Certified correlations of the spin-½ Heisenberg triangular tube

Each cell n ∈ ℤ has spins aₙ, bₙ and cₙ of length ½ (ħ = 1), and

H = Σₙ [aₙ·aₙ₊₁ + bₙ·bₙ₊₁ + cₙ·cₙ₊₁ + aₙ·bₙ + bₙ·cₙ + aₙ·cₙ].

Bound the mean of O = cₙ·aₙ₊₁, averaged over n, in every ground state, and then other correlations.

Bounds, including those on probabilities, are rounded outwards (lower ones down, upper ones up). Widths and probabilities come from the printed bounds.

The spectrum of O runs from −0.75 to 0.25. A matrix-product state of bond dimension χ = 48 has energy at most U = −1.7089 per cell. A ground state of H is a trial state for H + tΣₙO, so if that operator's energy is at least L(t), then t⟨O⟩ ≥ L(t) − U.

For t = 2, that operator is the sum of the translates of

K = a₁·a₂ + b₁·b₂ + c₁·c₂ + 0.1 a₁·b₁ + 0.9 a₂·b₂ + 0.9 b₁·c₁ + 0.1 b₂·c₂ + 0.5 a₁·c₁ + 0.5 a₂·c₂ + 2 c₁·a₂.

The sectors of K begin at −2.782 for total spin 0, −2.589 for 1, −1.337 for 2 and 2 for 3. The lowest is a root of 200λ⁴ + 1100λ³ + 1814λ² + 781λ − 162. So ⟨O⟩ ≥ (−2.782 + 1.7089)/2 ≥ −0.537.

Averaged over translations, any state's density matrix on the consecutive sites a₁, b₁, c₁, a₂, b₂, c₂, a₃, b₃, c₃, a₄, b₄ (written a₁…b₄) has equal marginals on its first and last eight spins. Minimizing the energy over all such matrices, at round values of t picked with hindsight from the optimization below, gives:

t | L(t) | ⟨O⟩
−20 | −6.657 | ≤ 0.248
−10 | −4.172 | ≤ 0.247
−5 | −2.945 | ≤ 0.248
0.5 | −1.826 | ≥ −0.235
1 | −1.927 | ≥ −0.219
2 | −2.392 | ≥ −0.342

With t optimized for each side, and shown rounded, the interval closes as follows. Each row rests on separate certificates, which are not printed. At infinite t, H drops out, which leaves a bound on O alone, such as an end of its spectrum. Widths are fractions of the operator's spectral range.

best cluster tried of each length, by L(0) | L(0) | best t (lower, upper) | ⟨O⟩ | width | time
a₁…c₂ | −2.50001 | 2.29, −∞ | −0.532 to 0.25 | 78% | 0.06 s
a₁…a₃ | −2.239 | 1.5786, −∞ | −0.424 to 0.25 | 67% | 0.08 s
a₁…b₃ | −2.041 | 1.597, −∞ | −0.352 to 0.25 | 60% | 0.1 s
b₁…a₄ | −1.851 | 0.719, −9.5 | −0.234 to 0.248 | 48% | 0.2 s
b₁…b₄ | −1.843 | 0.614, −8.2 | −0.223 to 0.247 | 47% | 0.6 s
a₁…b₄ | −1.843 | 0.744, −8.2 | −0.202 to 0.247 | 45% | 3 s

Without any U, a₁…b₄ allows −0.75 to 0.25; with U = −1.12499 (χ = 1), −0.627 to 0.25; with U = −1.355 (χ = 2), −0.514 to 0.25; with U = −1.567 (χ = 4), −0.358 to 0.25; with U = −1.672 (χ = 8), −0.248 to 0.25.

The same method bounds other means. The last two columns, from the density matrix that gives L(0) and from the trial state, are uncertified.

operator | spectral range | proved on a₁…b₄ | width | at L(0) | trial state
aₙ·aₙ₊₁ | 1 | −0.500 to −0.258 | 24% | −0.434 | −0.381
aₙ·bₙ | 1 | −0.551 to 0.174 | 73% | −0.180 | −0.189
cₙ·aₙ₊₁ | 1 | −0.202 to 0.247 | 45% | 0.113 | 0.104
bₙ·aₙ₊₁ | 1 | −0.202 to 0.247 | 45% | 0.113 | 0.104
cₙ·aₙ₊₂ | 1 | −0.363 to 0.183 | 55% | −0.103 | −0.074
aₙ·cₙ₊₁ | 1 | −0.202 to 0.249 | 45% | 0.113 | 0.103
bₙ·aₙ₊₂ | 1 | −0.363 to 0.182 | 55% | −0.103 | −0.074
aₙ·aₙ₊₂ | 1 | −0.013 to 0.25 | 26% | 0.231 | 0.158
bₙ·bₙ₊₂ | 1 | −0.013 to 0.25 | 26% | 0.231 | 0.159

These averages over n have consequences. The spins aₙ and aₙ₊₁ are entangled for at least some n, as −0.258 < −0.25, the limit for separable states, and form a singlet with mean probability 50.8 to 75.0%. The signs of ⟨aₙ·bₙ⟩, ⟨cₙ·aₙ₊₁⟩, ⟨bₙ·aₙ₊₁⟩, ⟨cₙ·aₙ₊₂⟩, ⟨aₙ·cₙ₊₁⟩, ⟨bₙ·aₙ₊₂⟩, ⟨aₙ·aₙ₊₂⟩ and ⟨bₙ·bₙ₊₂⟩ stay open.